Weighted cluster bounds for the extended Hubbard model on a chain with triangles and four sites per cell at n = 3/4

Spin-½ electrons move on an infinite one-dimensional lattice with sites A, B, C and D in each cell. Each cell's bonds, with the far end's cell offset in brackets, are of three types:
  α: A–C, A–D, C–A(1), D–A(1)
  β: B–C, B–D
  γ: C–D
Coordination numbers are 4 for A, C and D, and 2 for B.

  H = Σ_bonds [−t T_ij + V n_i n_j] + Σ_sites U d_i,

with T_ij = Σ_σ (c†_iσ c_jσ + h.c.), n_i = n_i↑ + n_i↓ and d_i = n_i↑ n_i↓. Here t = 1, V = 0.5 and U = 16. There are n = 3/4 electrons per site, or 3 per cell, and e is the ground-state energy per site. How well do clusters of 2 to 8 sites bound e from below?

Bounds are rounded outwards (lower ones down, upper ones up), and levels are rounded down unless marked “about”. Unless stated otherwise, gaps and percentages come from the printed numbers.

Single bonds. Sharing each site's terms equally among its bonds writes H − μ Σ n_i, with μ = 2.4, as a sum of two-site operators h.
  α, 4 per cell (1 = A, 2 = C): h = −T_12 + 0.5 n_1 n_2 + 4(d_1 + d_2) − 0.6(n_1 + n_2). With N = 0 to 4 electrons the lowest levels are 0, −1.6, 1.05 − 0.25√113 ≥ −1.6076, 2.2 and 7.6.
  β, 2 per cell (1 = B, 2 = C): h = −T_12 + 0.5 n_1 n_2 + 8 d_1 + 4 d_2 − 1.2 n_1 − 0.6 n_2. The levels are 0, −0.9 − 0.1√109 ≥ −1.9441, −1.9821, 4.3 − 0.1√389 ≥ 2.3276 and 10.4.
  γ, 1 per cell (1 = C, 2 = D): the same h as α.
A cell has ⟨Σ n_i⟩ = 3, so e ≥ [4 × (−1.6076) + 2 × (−1.9821) − 1.6076 + 2.4 × 3]/4 ≥ −1.2006.

Upper bounds come from trial states. Uncorrelated sites, filled at random so as to minimize just the on-site terms, have energy 63/128. A Hartree–Fock state (local spins up to 0.46, a net spin of 0.14 per site) gives e ≤ −0.1656. Matrix-product states of bond dimension 16 and 40 give e ≤ −0.4190 and −0.4210, the last with Sᶻ = 1/2 per cell. A gap is the distance from a lower bound to −0.4210, relative to the energy 63/128 + 0.4210 ≈ 0.9132 gained over the uncorrelated sites.

Anderson's clusters. Averaging a ground state over the lattice's symmetries keeps its energy and gives equivalent terms equal means. The equivalent sites are C ~ D. So if a cluster operator h has the same total coefficient, for each type of term, as one cell of H − μ Σ n_i, then 4e − 3μ = ⟨h⟩, which is at least the lowest level λ of h over all sectors of particle number and Sᶻ. Each bound has its own best μ, and a cluster's means refer to a mixture of the lowest states of h with the right density. Several clusters (I, II, …) may share h, and then their λ add. In equal sharing, each of them counts once for every symmetric copy that it has per cell. The table gives the lower bound on e when each total is shared equally, and when the shares are optimized. Sites are named by position, so B1 is site B of cell 1.
row | sites | shape | bonds | largest sector | equal weights | optimized | gap | seconds
(a) | B0 C0 D0; A0 C0 D0 | triangle; triangle | 2β 1γ; 2α 1γ | 9 | −1.0016 | −0.9584 | 59% | 0.1
(b) | A0 B0 C0 D0 | two triangles | 2α 2β 1γ | 36 | −0.7980 | −0.7980 | 41% | <0.1
(c) | A0 B0 C0 D0 A1 | three triangles | 4α 2β 1γ | 100 | −0.5109 | −0.5109 | 9.8% | <0.1
(d) | B0 C0 D0 A1 C1 D1 | three triangles | 4α 2β 2γ | 400 | −0.6004 | −0.5605 | 15% | 0.4
(e) | A0 B0 C0 D0 A1 C1 | three triangles, one dangling site | 5α 2β 1γ | 400 | −0.6134 | −0.5003 | 8.7% | 0.3
(f) | B0 C0 D0 A1 B1 C1 D1 | four triangles | 4α 4β 2γ | 1225 | −0.5347 | −0.5347 | 12% | 0.4
(g) | A0 B0 C0 D0 A1 C1 D1 | four triangles | 6α 2β 2γ | 1225 | −0.6115 | −0.4835 | 6.8% | 1
(h) | A0 B0 C0 D0 A1 B1 C1 D1 | five triangles | 6α 4β 2γ | 4900 | −0.5421 | −0.4798 | 6.4% | 5
With equal weights (d), (e), (f), (g) and (h) each lose to some smaller cluster. Optimized, (e) with 6 sites beats every equal-weight row.

Number the sites as listed, from 1. Row (a) has bonds β 12 13, γ 23 in I and α 12 13, γ 23 in II. Its optimized weights, at μ = 4.85, round to
  h on I = −2(T_12 + T_13)/2 − 1.07 T_23 + 16 d_1 + 8.84(d_2 + d_3)/2 + (n_1 n_2 + n_1 n_3)/2 − 3.37 n_2 n_3 − 4.85 n_1 + 2.74(n_2 + n_3)/2.
  h on II = −4(T_12 + T_13)/2 + 0.07 T_23 + 16 d_1 + 23.16(d_2 + d_3)/2 + 2(n_1 n_2 + n_1 n_3)/2 + 3.87 n_2 n_3 − 4.85 n_1 − 12.44(n_2 + n_3)/2.
With 0, 1, 2, … electrons the lowest levels are about 0.00, −5.213, −5.212, −5.209, −2.82, −2.15, 11.14 on I; 0.00, −8.40, −13.171, −13.175, −4.14, 10.07, 28.06 on II. The proved minima give e ≥ [−5.2128 − 13.1755 + 4.85 × 3]/4 ≥ −0.9596. A separate certificate, not shown, has less rounded coefficients, and its own minima over all particle numbers give −0.9584.

Row (d) has bonds α 24 34 45 46, β 12 13, γ 23 56. Its optimized weights, at μ = 3.55, round to
  h = −2.77(T_24 + T_34)/2 − 1.23(T_45 + T_46)/2 − 2(T_12 + T_13)/2 − 0.7 T_23 − 0.3 T_56 + 16 d_4 + 16 d_1 + 23.65(d_2 + d_3)/2 + 8.35(d_5 + d_6)/2 − 0.81(n_2 n_4 + n_3 n_4)/2 + 2.81(n_4 n_5 + n_4 n_6)/2 + (n_1 n_2 + n_1 n_3)/2 + 0.36 n_2 n_3 + 0.14 n_5 n_6 − 3.55 n_4 − 3.55 n_1 − 3.97(n_2 + n_3)/2 − 3.13(n_5 + n_6)/2.
The levels are about 0.00, −5.65, −10.11, −12.07, −12.892, −12.892, −12.09, −8.16, −3.61, 6.41, 17.57, 32.48, 49.60. The proved minimum gives e ≥ [−12.8921 + 3.55 × 3]/4 ≥ −0.5606. A separate certificate with less rounded coefficients gives −0.5605.

Row (e) has bonds α 13 14 35 45 56, β 23 24, γ 34. Its optimized weights, at μ = 3.01, round to
  h = −1.72(T_13 + T_14)/2 − 1.88(T_35 + T_45)/2 − 0.4 T_56 − 2(T_23 + T_24)/2 − T_34 + 6.21 d_1 + 9.79 d_5 + 16 d_2 + 29.99(d_3 + d_4)/2 + 2.01 d_6 − 0.07(n_1 n_3 + n_1 n_4)/2 + 1.83(n_3 n_5 + n_4 n_5)/2 + 0.24 n_5 n_6 + (n_2 n_3 + n_2 n_4)/2 + 0.5 n_3 n_4 − 0.48 n_1 − 2.53 n_5 − 3.01 n_2 − 5.7(n_3 + n_4)/2 − 0.32 n_6.
The levels are about 0.00, −5.53, −9.32, −10.63, −11.031, −11.031, −9.78, −7.73, −1.99, 7.62, 20.91, 37.01, 53.92. The proved minimum gives e ≥ [−11.0315 + 3.01 × 3]/4 ≥ −0.5004. A separate certificate with less rounded coefficients gives −0.5003.

Row (g) has bonds α 13 14 35 45 56 57, β 23 24, γ 34 67. In its certificate, at μ = 3.42, h is the sum over rows of the coefficient times the average of the operators.
operators | equal share | mean at equal shares (uncertified) | optimized coefficient, rounded
T_ij on α bonds, total −4:
  T_13, T_14 | 1/3 | 0.57 | −1.56
  T_35, T_45 | 1/3 | 0.52 | −1.91
  T_56, T_57 | 1/3 | 0.79 | −0.53
T_ij on γ bonds, total −1:
  T_34 | 1/2 | 0.96 | −0.63
  T_67 | 1/2 | 0.82 | −0.37
d_i on A, total 16:
  d_1 | 1/2 | 0.01 | 4.99
  d_5 | 1/2 | 0.01 | 11.01
d_i on C and D, total 32:
  d_3, d_4 | 1/2 | 0.01 | 26.56
  d_6, d_7 | 1/2 | 0.01 | 5.44
n_i n_j on α bonds, total 2:
  n_1 n_3, n_1 n_4 | 1/3 | 0.45 | −1.07
  n_3 n_5, n_4 n_5 | 1/3 | 0.28 | 1.5
  n_5 n_6, n_5 n_7 | 1/3 | 0.37 | 1.57
n_i n_j on γ bonds, total 0.5:
  n_3 n_4 | 1/2 | 0.20 | 1.36
  n_6 n_7 | 1/2 | 0.60 | −0.86
n_i on A, total −3.42:
  n_1 | 1/2 | 0.88 | 0.15
  n_5 | 1/2 | 0.57 | −3.57
n_i on C and D, total −6.84:
  n_3, n_4 | 1/2 | 0.56 | −6.5
  n_6, n_7 | 1/2 | 0.81 | −0.34
The terms that leave no choice add −2(T_23 + T_24)/2 + 16 d_2 + (n_2 n_3 + n_2 n_4)/2 − 3.42 n_2.
The levels are about 0.00, −5.77, −9.91, −11.71, −12.189, −12.194, −12.193, −11.46, −9.21, −7.23, −3.06, 7.59, 20.21, 34.72, 50.64. The proved minimum gives e ≥ [−12.1942 + 3.42 × 3]/4 ≥ −0.4836. A separate certificate with less rounded coefficients gives −0.4835. Equal weights let ⟨n_6 n_7⟩ exceed ⟨n_3 n_4⟩ by 0.40, and the optimum brings both to about 0.35.

Reweighting (g) gains 0.1280, or 67% of its gap at equal weights. By the unrounded bounds of separate runs, reweighting only n_i n_j gives 47% of that gain, only n_i gives 45%, only T_ij gives 14% and only d_i gives under 1%. Reweighting all but n_i n_j gives 93%, all but n_i gives 85%, all but T_ij gives 87% and all but d_i gives 92%.

The gap 0.0625 of (g) splits among the terms of H by the difference of their uncertified means:
term | coefficient per site | mean in the bound | in the best trial state | part of the gap
T_ij on α bonds | −1 | 0.63795 | 0.53975 | 0.0982
T_ij on β bonds | −0.5 | 0.39036 | 0.46106 | −0.0354
T_ij on γ bonds | −0.25 | 0.93408 | 0.93666 | −0.0006
d_i on A | 4 | 0.01384 | 0.01271 | −0.0045
d_i on B | 4 | 0.00690 | 0.00751 | 0.0024
d_i on C and D | 8 | 0.01139 | 0.01071 | −0.0054
n_i n_j on α bonds | 0.5 | 0.42995 | 0.46199 | 0.0160
n_i n_j on β bonds | 0.25 | 0.60074 | 0.57322 | −0.0069
n_i n_j on γ bonds | 0.125 | 0.35116 | 0.33977 | −0.0014
These approximate parts add up to 0.0624.

Result: −0.4798 ≤ e ≤ −0.4210, a gap of 6.4%. The lower bound comes from row (h), by a separate certificate that is not shown. The best mean-field energy found, −0.1656, is too high by 0.2554 to 0.3142.